The equation of state of the t–J model on the two-leg ladder

Spin-½ electrons move on an infinite one-dimensional lattice with sites A and B in each cell, and the operators c are projected so that no site is doubly occupied. Each cell's bonds, with the far end's cell offset in brackets, are of two types:
  α (legs): A–A(1), B–B(1), with t = 1, J = 0.3
  β (rungs): A–B, with t = 2, J = 1.2
Each site has three bonds.

  H = Σ_bonds [−t T_ij + J(S_i·S_j − (1/4) n_i n_j)],

with T_ij = Σ_σ (c†_iσ c_jσ + h.c.), n_i = n_i↑ + n_i↓ and S_i the spin at i. Let e(n) be the ground-state energy per site at n electrons per site. What do bounds on it prove about the chemical potential, the charge gap at n = 1/2 and phase separation?

Bounds are rounded outwards (lower ones down, upper ones up), the lines' intercepts down and trial values Φ up. Percentages come from the printed numbers.

Lower bounds come from Anderson's argument. In a symmetry-averaged state equivalent terms have equal means, so one cell of H − μ Σ n_i has the same mean as any cluster operator h with the same total coefficient for each type of term. That mean is at least the lowest level of h over all particle numbers. All sites are equivalent. The coefficients are optimized on the sites A0 B0 A1 B1 A2, and then on A0 B0 A1 B1 A2 B2 A3 B3 A4 B4, there with T_ij and S_i·S_j allowed on further pairs, in 3 s a point. Sites are named by position, so B1 is site B of cell 1. Upper bounds are from matrix-product states of bond dimension up to 56. The gap between the two is given relative to the energy that the upper bound gains over uncorrelated sites, filled at random.

At n = 1/2, with sites numbered from 1 as listed, the coefficients on five sites, at μ = −0.3, round to
  h = −0.72 T_13 − 0.59 T_24 − 0.69 T_35 − 0.19 T_12 − 1.81 T_34 − 0.25 S_1·S_3 + 0.28 S_2·S_4 + 0.57 S_3·S_5 − 0.24 S_1·S_2 + 1.44 S_3·S_4 − 0.04 n_1 n_3 − 0.44 n_2 n_4 + 0.33 n_3 n_5 + 0.2 n_1 n_2 − 0.5 n_3 n_4 − 0.46 n_1 − 0.1 n_2 + 0.47 n_3 + 0.82 n_4 − 0.13 n_5.
With 0, 1, 2, … electrons the lowest levels are about 0.00, −1.72, −2.448, −2.450, −2.407, −1.12. The proved minimum gives e ≥ [−2.4501 − 0.3]/2 ≥ −1.3751. A separate certificate, not shown, has less rounded coefficients, and its own minimum over all particle numbers gives −1.3742.

The table's other lower bounds, including all those on 10 sites, come from separate certificates that are not shown. Unless stated otherwise, what follows uses the better lower bound in each row. Each certificate holds at every density, as a line of slope μ below e(n).
n | lower bound, 5 sites | lower bound, 10 sites | upper bound | uncorrelated sites | gap | the better bound's line
1/6 | −0.6667 | −0.6355 | −0.6208 | −0.0063 | 2.4% | −0.0597 − 3.455n
1/4 | −0.9368 | −0.8851 | −0.8649 | −0.0141 | 2.4% | −0.2344 − 2.603n
1/3 | −1.1528 | −1.0753 | −1.0518 | −0.0250 | 2.3% | −0.4413 − 1.902n
3/8 | −1.2555 | −1.1507 | −1.1233 | −0.0316 | 2.5% | −0.505 − 1.722n
1/2 | −1.3742 | −1.2776 | −1.2583 | −0.0563 | 1.6% | −1.0716 − 0.412n
2/3 | −1.2735 | −1.2004 | −1.1798 | −0.1000 | 1.9% | −1.8704 + 1.005n
3/4 | −1.1461 | −1.1034 | −1.0867 | −0.1266 | 1.7% | −2.0904 + 1.316n
5/6 | −1.0110 | −0.9786 | −0.9678 | −0.1563 | 1.3% | −2.3953 + 1.7n
7/8 | −0.9364 | −0.9077 | −0.9017 | −0.1723 | 0.82% | −2.397 + 1.702n
Exactly, e(0) = 0.

Since e is convex, its slopes on either side of n lie between those of any chords to a lower and a higher density. The best chords give:
  n = 1/6: μ ≥ (−0.6355 − 0)/(1/6) ≥ −3.82 and μ ≤ (−0.8649 + 0.6355)/(1/12) ≤ −2.75
  n = 1/4: μ ≥ (−0.8851 + 0.6208)/(1/12) ≥ −3.18 and μ ≤ (−1.0518 + 0.8851)/(1/12) ≤ −2.00
  n = 1/3: μ ≥ (−1.0753 + 0.8649)/(1/12) ≥ −2.53 and μ ≤ (−1.1233 + 1.0753)/(1/24) ≤ −1.15
  n = 3/8: μ ≥ (−1.1507 + 0.8649)/0.125 ≥ −2.29 and μ ≤ (−1.2583 + 1.1507)/0.125 ≤ −0.86
  n = 1/2: μ ≥ (−1.2776 + 1.1233)/0.125 ≥ −1.24 and μ ≤ (−1.1798 + 1.2776)/(1/6) ≤ 0.59
  n = 2/3: μ ≥ (−1.2004 + 1.2583)/(1/6) ≥ 0.34 and μ ≤ (−1.0867 + 1.2004)/(1/12) ≤ 1.37
  n = 3/4: μ ≥ (−1.1034 + 1.1798)/(1/12) ≥ 0.91 and μ ≤ (−0.9017 + 1.1034)/0.125 ≤ 1.62
  n = 5/6: μ ≥ (−0.9786 + 1.0867)/(1/12) ≥ 1.29 and μ ≤ (−0.9017 + 0.9786)/(1/24) ≤ 1.85
  n = 7/8: μ ≥ (−0.9077 + 0.9678)/(1/24) ≥ 1.44
The charge gap at n = 1/2, the jump of the slope, is at most 0.59 + 1.24 = 1.83. Chords cannot show that it is positive.

If two densities coexist, e is linear between them. That rules out these pairs, and any that enclose them:
  0 and 1/4: mixed with weights 1/3 and 2/3, they have energy at least −0.5901, but e(1/6) ≤ −0.6208;
  1/6 and 1/3: mixed with weights 1/2 and 1/2, they have energy at least −0.8554, but e(1/4) ≤ −0.8649;
  1/4 and 1/2: mixed with weights 1/2 and 1/2, they have energy at least −1.0814, but e(3/8) ≤ −1.1233;
  3/8 and 2/3: mixed with weights 4/7 and 3/7, they have energy at least −1.1720, but e(1/2) ≤ −1.2583;
  1/2 and 3/4: mixed with weights 1/3 and 2/3, they have energy at least −1.1615, but e(2/3) ≤ −1.1798;
  2/3 and 7/8: mixed with weights 3/5 and 2/5, they have energy at least −1.0834, but e(3/4) ≤ −1.0867.

At a given μ the density minimizes e − μn. A line a + sn and a trial value Φ of e − μn then require a + (s − μ)n ≤ Φ.
  At μ = −2.5 the state with n = 1/4 reaches −0.2399, so n ≥ (−0.2399 + 0.0597)/(−3.455 + 2.5) ≥ 0.18 and n ≤ (−0.2399 + 0.4413)/(−1.902 + 2.5) ≤ 0.34.
  At μ = −1.5 the state with n = 3/8 reaches −0.5608, so n ≥ (−0.5608 + 0.4413)/(−1.902 + 1.5) ≥ 0.29 and n ≤ (−0.5608 + 1.0716)/(−0.412 + 1.5) ≤ 0.47.
  At μ = −0.5 the state with n = 1/2 reaches −1.0083, so n ≥ (−1.0083 + 0.5050)/(−1.722 + 0.5) ≥ 0.41 and n ≤ (−1.0083 + 1.8704)/(1.005 + 0.5) ≤ 0.58.
  At μ = 0.5 the state with n = 2/3 reaches −1.5131, so n ≥ (−1.5131 + 1.0716)/(−0.412 − 0.5) ≥ 0.48 and n ≤ (−1.5131 + 2.0904)/(1.316 − 0.5) ≤ 0.71.